Making a bootstrap see the offset charge of a circuit of four Josephson junctions on three islands

Superconducting islands 1, 2 and 3 and the ground, 0, are joined by the junctions 1–0 (area 0.5), 1–3 (flux phase π), 2–0 and 3–0. A junction of the default area, 1, has capacitance C and Josephson energy 0.25, in units of e²/2C. A further capacitance C joins 1–2. H = 4(n − g)ᵀc⁻¹(n − g) + V, where c is the capacitance matrix in units of C, nⱼ = −i ∂/∂φⱼ counts Cooper pairs, with no cut-off, the offset charges are g = (0.25, 0.5, 0.75), and
  V = −0.125 cos φ₁ − 0.25 cos φ₂ − 0.25 cos φ₃ + 0.25 cos(φ₁ − φ₃).
Bound the ground energy E₀.

Bounds, including those on the charging energy, ε and the shift, are rounded outwards (lower ones down, upper ones up). Gaps and percentages come from the printed numbers.

Here c = [2.5, −1, −1; −1, 2, 0; −1, 0, 2], so the charging energy at g = 0 is (8n₁² + 8n₁n₂ + 8n₁n₃ + 8n₂² + 4n₂n₃ + 8n₃²)/3. With the offsets it is (8n₁² + 8n₁n₂ + 8n₁n₃ + 8n₂² + 4n₂n₃ + 8n₃² − 14n₁ − 13n₂ − 16n₃ + 11)/3. With uⱼ = exp(iφⱼ), n − g has the same commutators as n, so squares alone can't prove more than the ground energy at g = 0. But charges are integers, which makes each of these products P nonnegative:
  n₁(n₁ − 1), n₂(n₂ − 1), n₃(n₃ − 1), (n₁ + n₂)(n₁ + n₂ − 1), (n₁ + n₃ − 1)(n₁ + n₃ − 2), (n₂ + n₃ − 1)(n₂ + n₃ − 2), (n₁ − n₃)(n₁ − n₃ + 1), (n₁ − n₂)(n₁ − n₂ + 1), (n₂ − n₃)(n₂ − n₃ + 1), (n₁ + n₂ + n₃ − 1)(n₁ + n₂ + n₃ − 2)

Subtracting
  0.2n₁(n₁ − 1) + 1.3n₂(n₂ − 1) + 0.5n₃(n₃ − 1) + 0.1(n₁ + n₂)(n₁ + n₂ − 1) + 0.6(n₁ + n₂ + n₃ − 1)(n₁ + n₂ + n₃ − 2)
leaves the charging energy (53n₁² + 38n₁n₂ + 44n₁n₃ + 20n₂² + 4n₂n₃ + 47n₃² − 77n₁ − 34n₂ − 91n₃ + 74)/30, which is at least 0.6027 for all real n. Its offset can only raise the energy, so E₀ ≥ 0.6027 + min ε, where ε is the local energy of any exp F under (53n₁² + 38n₁n₂ + 44n₁n₃ + 20n₂² + 4n₂n₃ + 47n₃²)/30 + V. Take
  F = 0.05 cos φ₁ + 0.28 cos φ₂ + 0.13 cos φ₃ − 0.11 cos(φ₁ − φ₃)
  ∂₁F = −0.05 sin φ₁ + 0.11 sin(φ₁ − φ₃)
  ∂₂F = −0.28 sin φ₂
  ∂₃F = −0.13 sin φ₃ − 0.11 sin(φ₁ − φ₃)
  ε = (−31724 − 14850 cos φ₁ − 38000 cos φ₂ − 24390 cos φ₃ + 1325 cos 2φ₁ + 5320 cos(φ₁ + φ₂) + 2860 cos(φ₁ + φ₃) + 23940 cos(φ₁ − φ₃) − 5320 cos(φ₁ − φ₂) + 15680 cos 2φ₂ + 1456 cos(φ₂ + φ₃) − 1456 cos(φ₂ − φ₃) + 7943 cos 2φ₃ − 3410 cos(2φ₁ − φ₃) − 10472 cos(φ₁ + φ₂ − φ₃) − 7150 cos(φ₁ − 2φ₃) + 10472 cos(φ₁ − φ₂ − φ₃) + 6776 cos(2φ₁ − 2φ₃))/600000
A sum of squares proves ε ≥ −0.17, so E₀ ≥ 0.4327. On the charge states (−1, 1, 2), (0, 0, 1), (0, 1, 0), (0, 1, 1), (1, 0, 0), (1, 1, 0),
  H = [4, 0, 0, 0.125, 0, 0; 0, 1, 0, −0.125, 0.125, 0; 0, 0, 2, −0.125, 0, −0.0625; 0.125, −0.125, −0.125, 2/3, 0, 0.125; 0, 0.125, 0, 0, 5/3, −0.125; 0, 0, −0.0625, 0.125, −0.125, 8/3],
and the vector (−0.04, 0.33, 0.09, 1, −0.05, −0.06) gives E₀ ≤ 0.603.

Level L imposes ⟨O†O⟩ ≥ 0 on products of up to L of V's exponentials, or up to L − 1 and one charge, and ⟨O†PO⟩ ≥ 0 on products of up to L − 1. The duals are checked exactly. The gap is the distance to the best upper bound, relative to the shift E₀(g) − E₀(0) ≈ 0.629.

L | free moments | lower bound without P | with P | gap | seconds
1 | 38 | −0.08 | 0.48 | 0.18 | 0.05
2 | 340 | −0.03647 | 0.59199 | 8.1×10⁻⁴ | 8

A trial state with all |nⱼ| ≤ 9 gives E₀ ≤ 0.59250. At g = 0, the last bound without P and a similar trial state put E₀(0) in [−0.03647, −0.03639], so the shift lies in [0.62838, 0.62897]. At level 2 the heaviest term with P is about 1.2 O†PO, with P = n₂(n₂ − 1) and O ≈ 1 − 0.1u₁u₃⁻¹, rounded to tenths and without any smaller terms.

kept at level 2 (selected cases) | lower bound | part of the full gain
no P | −0.0365 | 0%
only ⟨P⟩ ≥ 0 | 0.5546 | 94.1%
only single islands' P | 0.5530 | 93.8%
only P = n₁(n₁ − 1) | 0.0623 | 15.7%
only P = n₂(n₂ − 1) | 0.4285 | 74.0%
only P = n₃(n₃ − 1) | 0.0851 | 19.4%
only P = (n₁ + n₂)(n₁ + n₂ − 1) | 0.0611 | 15.5%
only P = (n₁ + n₃ − 1)(n₁ + n₃ − 2) | −0.0365 | 0%
only P = (n₂ + n₃ − 1)(n₂ + n₃ − 2) | 0.0247 | 9.7%
only P = (n₁ + n₂ + n₃ − 1)(n₁ + n₂ + n₃ − 2) | 0.3223 | 57.1%
everything | 0.5919 | 100%

The last optimum without P has ⟨n⟩ = g, and its least ⟨P⟩ is ⟨n₂(n₂ − 1)⟩ = −0.25, which no integer charge allows.

As the first offset varies, with the products P shifted to follow it:

g₁ | E₀, from level 2 and a trial state
0 | [0.59199, 0.59250]
0.2 | [0.61274, 0.61333]
0.4 | [0.57370, 0.57411]
0.6 | [0.71167, 0.71218]
0.8 | [0.58977, 0.59014]